Onsager's bound for 38 line charges in an anisotropic harmonic trap

38 classical line charges (or point vortices) move in a plane: 30 of kind A (charge q = 1) and 8 of kind B (charge q = 8). A pair at distance r has the energy −qq′ ln r, and the trap gives each particle q(x² + 9y²)/2. Enclose the lowest energy E₀.

Bounds are rounded outwards (lower ones down, upper ones up). Gaps come from the printed bounds, and shares of the gap are rounded so that they add up.

Onsager's idea is to smear each charge over a disc of radius a. By Newton's theorem that can only lower the repulsions, and it adds the self-energy q²(1/8 − ½ ln a). The result is a charged fluid, whose energy is convex in its density, so it can't lie below the fluid's equilibrium.

The fluid. A uniform ellipse with charge Q = 94 and semi-axes X, Y has the inner field 2Q(x/X, y/Y)/(X + Y). To cancel the trap it needs X(X + Y) = 188 and Y(X + Y) = 188/9. So (X + Y)² = 1880/9, X = 13.0077 and Y = 1.4453. Its energy is Q²[3/8 − ½ ln((X + Y)/2)] = 8836[3/8 − ¼ ln(470/9)] = −5424.22.

Smearing also raises a particle's trap energy by (5/4)qa². The two costs are least at a² = (1/5)q, when the disc has the fluid's density, and then total q²(3/8 − ½ ln a). The table uses the unrounded a.
kind | a | cost each | cost in all
A | 0.4472 | 0.77736 | 23.32
B | 1.2649 | 16.47994 | 131.84
Subtracting 155.16 gives E₀ ≥ −5579.38.

The best of 300 numerical descents gives −5579.38 ≤ E₀ ≤ −5577.70. Smearing adds 27.10 to each of its second moments Σqx², which the table compares with the fluid's.
axis | fluid's edge | farthest particle | fluid's moment | crystal's | smeared crystal's
x | 13.01 | 12.50 | 3976 | 3946 | 3973
y | 1.45 | 1.17 | 49.09 | 22.29 | 49.39

Overlapping discs account for 9.4% of the gap (uncertified, from unrounded values): 18 AA pairs within 0.89, the closest at 0.70 (1.3%); 30 AB pairs within 1.71, the closest at 1.46 (5.3%) and 4 BB pairs within 2.53, the closest at 2.22 (2.8%). The rest is the smeared crystal's energy above the fluid's. Relative to Σq² = 542, the gap is 0.31%. Other shapes, each at its best size, do no better:
smearing | lower bound | gap
hollow rings | −5605.6 | 5.1%
Gaussian clouds | −5589.9 | 2.3%
discs of one radius, 1.074 | −5608.2 | 5.6%